Effective mass along ∇z from the ground state's density, in a tetragonal lattice with space group P4₁22

In the infinite continuum, H = −∇² + (∇²√ρ)/√ρ has ground state √ρ, where

ρ = 1 − 0.2 C₁ − 0.3 C₂
C₁ = cos x + cos y
C₂ = sin x sin z − sin y cos z

The coordinates are the phases of the reciprocal basis vectors, in which ∇² = ∂x² + ∂y² + 0.75∂z². For small k along ∇z the lowest band is φ|k|². Bound φ = m/m*, which is also a mean-field condensate's superfluid fraction at this density.

Bounds are rounded outwards (lower ones down, upper ones up). Percentages come from the printed numbers.

For periodic u, the state √ρ exp(iκ(z + u)) has energy κ²J, where J = ⟨ρ|∇(z + u)|²⟩ is a mean over the cell. The best u is exact to order κ², so φ = min J/0.75. Subdividing the cell proves 0.41 ≤ ρ ≤ 1.59, so φ ≥ 0.41. By Cauchy–Schwarz, any conserved current also gives a lower bound. A uniform one gives φ ≥ 1/⟨1/ρ⟩ ≥ 0.90, and straight streamlines (Leggett) the mean of each line's harmonic mean, φ ≥ 0.95. At fixed z, ρ averages to 1, so no u(z) improves on φ ≤ 1.

Any u has a residual r = ∇·ρ∇(z + u), and correcting it would lower J by exactly ⟨r (−∇·ρ∇)⁻¹ r⟩. Replacing ρ there by its extremes puts the minimum between J − R/0.41 and J − R/1.59, where R = ⟨r (−∇²)⁻¹ r⟩. These five waves are needed, with −∇²f = tf:

wave | t | mean square
f₁ = sin x cos z + sin y sin z | 1.75 | 1/2
f₂ = cos x sin y sin z + sin x cos y cos z | 2.75 | 1/4
f₃ = sin 2x cos z + sin 2y sin z | 4.75 | 1/2
f₄ = sin x sin y cos 2z | 5 | 1/8
f₅ = cos 2x sin 2z − cos 2y sin 2z | 7 | 1/2

∇z·∇C₁ = 0 and ∇z·∇C₂ = 0.75 f₁. So u = 0 has r = −0.225 f₁ and R = 0.225²×(1/2)/1.75 ≈ 0.01446, giving 0.952 ≤ φ ≤ 0.988. Next vary u in f₁.

−∇·(C₁∇f₁) = (7/4) f₂ + (11/8) f₃
−∇·(C₂∇f₁) = −(5/2) f₄ − (7/8) f₅

With coefficient c₁, J = 0.75 + 0.225 c₁ + 0.875 c₁². Near its minimum, u = −0.13 f₁ has J ≈ 0.73554 and
r = 0.0025 f₁ − 0.0455 f₂ − 0.03575 f₃ + 0.0975 f₄ + 0.034125 f₅.
Then R ≈ 0.000645 (its largest parts being 37% from f₄, 29% from f₂ and 21% from f₃), so 0.9786 ≤ φ ≤ 0.9802. The best u has the symmetry of ∇z·∇ρ, and all such waves up to a cutoff give:

symmetrized waves in u | J/0.75 ≤ | φ ≥ | φ ≤ | width/(1 − φ) | time
1 with t ≤ 1.75 | 0.9808 | 0.9786 | 0.9802 | 7.9% | 0.8 ms
3 with t ≤ 4 | 0.9805 | 0.9789 | 0.9801 | 5.9% | 0.9 ms
8 with t ≤ 5.75 | 0.97995 | 0.97955 | 0.97985 | 1.5% | 0.9 ms
19 with t ≤ 10.75 | 0.979784 | 0.979740 | 0.979773 | 0.16% | 0.8 ms
42 with t ≤ 17 | 0.9797633 | 0.9797615 | 0.9797629 | 0.0069% | 1 ms
95 with t ≤ 29 | 0.97976245 | 0.97976237 | 0.97976244 | 0.00035% | 2 ms

So 1.02065557 ≤ m*/m ≤ 1.02065566. Second order in ρ − 1 gives 1 − 0.01446/0.75, which is provably too high, by about 4.7% of 1 − φ. Along ∇x, φ lies in [0.9655, 0.9656], so that direction is heavier.

Changing the modulation gives:

ρ | second order | certified φ
1 − 0.1 C₁ − 0.15 C₂ | 0.9952 | [0.9951, 0.9952]
1 − 0.3 C₂ | 0.9807 | [0.9802, 0.9803]
1 − 0.2 C₁ | 1 | 1